Enclosing the natural occupation numbers of PSe

PSe has a bond of 2.05 Å, with z pointing from P to Se. Ĥ is the Coulomb Hamiltonian of 11 electrons (38 more are frozen) in 8 orbitals: 10σ² 11σ² 12σ² 5π⁴ 6π¹ of Hartree–Fock (ROHF) in cc-pVTZ, and the 2 virtual combinations closest to the STO-3G space. Its rounded integrals define a finite-basis problem, not the continuum one. Energies are in mEh, with totals counted from E(ROHF) = −2740.623 Eh. The spin-averaged Fock levels are 10σ −954 (66% on Se), 11σ −683 (60% on P), 12σ −437 (51% on P), 5π −402/−390, 6π −142/55 and 13σ 326 (56% on P). Percentages are uncertified weights of orbitals on atoms and, below, of vectors in excitations i → a of the ROHF determinant (only the largest are listed).

ψ is the lowest of 252 ²B₁ states (in C₂v), and n₁ ≥ … ≥ n₈ are the eigenvalues of its spin-summed one-electron density matrix. Given sharp floors L under its energy and β under the next level, bound them from the energies E and occupations of trial states φ: configuration interaction truncated by excitation rank. Bounds are rounded outwards. Widths are taken from the printed bounds; other table entries, intermediate steps and diagnostics use unrounded values.

As an exception, sums of occupations come from their rounded bounds. The margin (±) from Weyl's inequality is rounded up.

The second ²B₁ level (93% 5π → 6π), rounded down, is β = 77. A verified Cholesky factorization of Ĥ − β plus a rank-one term proves that only ψ lies below it (this step needs the whole matrix, and is not timed below). A converged Temple bound gives L ≈ −59.1311. By Eckart, the angle between φ and ψ has sin²θ ≤ (E − L)/(β − L). Half of any orbital's occupation is a probability, sin²α, and no measurement separates two states by more than their angle, so α moves by at most θ. By min–max this holds for each n_k.

CISD lies 3.9696 above L, so θ ≤ arcsin √(3.9696/136.131) ≈ 0.1717. Its n₇ = 0.0715 has α = 0.1903, so ψ's lies between 2 sin²(0.1903 − θ) and 2 sin²(0.1903 + θ), in [0.0006, 0.2507]. Its n₅ = 1.9378 has α = 1.3935, so ψ's lies between 2 sin²(1.3935 − θ) and 2 sin²(1.3935 + θ), in [1.766, 2]. Weyl's inequality with the trace distance gives only n₇ = 0.0715 ± 0.342, which does not even prove it positive. The last column divides by the uncertified true n₇ = 0.0864.
φ | dimension | ms to find φ | E − L | θ ≤ | true θ (uncertified) | n₅ of φ | of ψ | n₇ of φ | of ψ | width/n₇
ROHF | 1 | <0.1 | 59.1 | 0.720 | 0.28 | 2 | [1.131, 2] | 0 | [0, 0.869] | 10
CIS | 10 | 0.3 | 58.1 | 0.713 | 0.27 | 1.9964 | [1.062, 2] | 0.0036 | [0, 0.938] | 11
CISD | 57 | 0.6 | 3.97 | 0.172 | 0.057 | 1.9378 | [1.766, 2] | 0.0715 | [0.0006, 0.2507] | 2.9
CISDT | 152 | 2 | 1.71 | 0.113 | 0.036 | 1.9293 | [1.823, 1.989] | 0.0813 | [0.016, 0.193] | 2.0
CISDTQ | 234 | 4 | 0.147 | 0.0329 | 0.0091 | 1.9253 | [1.898, 1.949] | 0.0857 | [0.061, 0.115] | 0.62

With CISDTQ's θ ≤ 0.0329:
occupation | φ's natural orbital | in φ | α | in ψ
n₁ | 80% 10σ | 1.9982 | 1.5411 | [1.9921, 2]
n₂ | 85% 11σ | 1.9878 | 1.4928 | [1.975, 1.996]
n₃ | 100% 5π | 1.9775 | 1.4646 | [1.961, 1.990]
n₄ | 93% 12σ | 1.9721 | 1.4525 | [1.954, 1.986]
n₅ | 100% 5π | 1.9253 | 1.3763 | [1.898, 1.949]
n₆ | 100% 6π | 1.0216 | 0.7962 | [0.955, 1.088]
n₇ | 100% 6π | 0.0857 | 0.2085 | [0.061, 0.115]
n₈ | 100% 13σ | 0.0317 | 0.1263 | [0.017, 0.051]

The weak occupations, from n₇ on, add up to [0.078, 0.166], while 11 less the others gives [0.00, 0.27]. Between 0.02 and 1.98, a common rule for choosing active orbitals, lie n₅ to n₇, and n₂, n₃, n₄ and n₈ remain undecided. Lowering L by 0.1 would widen n₇ to [0.054, 0.124], by 1 to [0.027, 0.175] and by 10 to [0, 0.419].

Varying P–Se, with new orbitals, CISDTQ gives:
P–Se | E − L | β − L | θ ≤ | n₅ of φ | of ψ | n₇ of φ | of ψ
1.80 Å | 0.0395 | 190 | 0.0145 | 1.9540 (5π) | [1.944, 1.963] | 0.0568 (6π) | [0.047, 0.067]
2.05 Å | 0.147 | 136 | 0.0329 | 1.9253 (5π) | [1.898, 1.949] | 0.0857 (6π) | [0.061, 0.115]
2.40 Å | 0.415 | 88 | 0.0688 | 1.8539 (5π) | [1.774, 1.918] | 0.1559 (6π) | [0.090, 0.238]
2.80 Å | 0.324 | 54 | 0.0776 | 1.7042 (5π) | [1.586, 1.806] | 0.3038 (6π) | [0.201, 0.423]
3.30 Å | 0.00565 | 34 | 0.0129 | 1.2643 (5π) | [1.239, 1.290] | 0.7369 (6π) | [0.712, 0.762]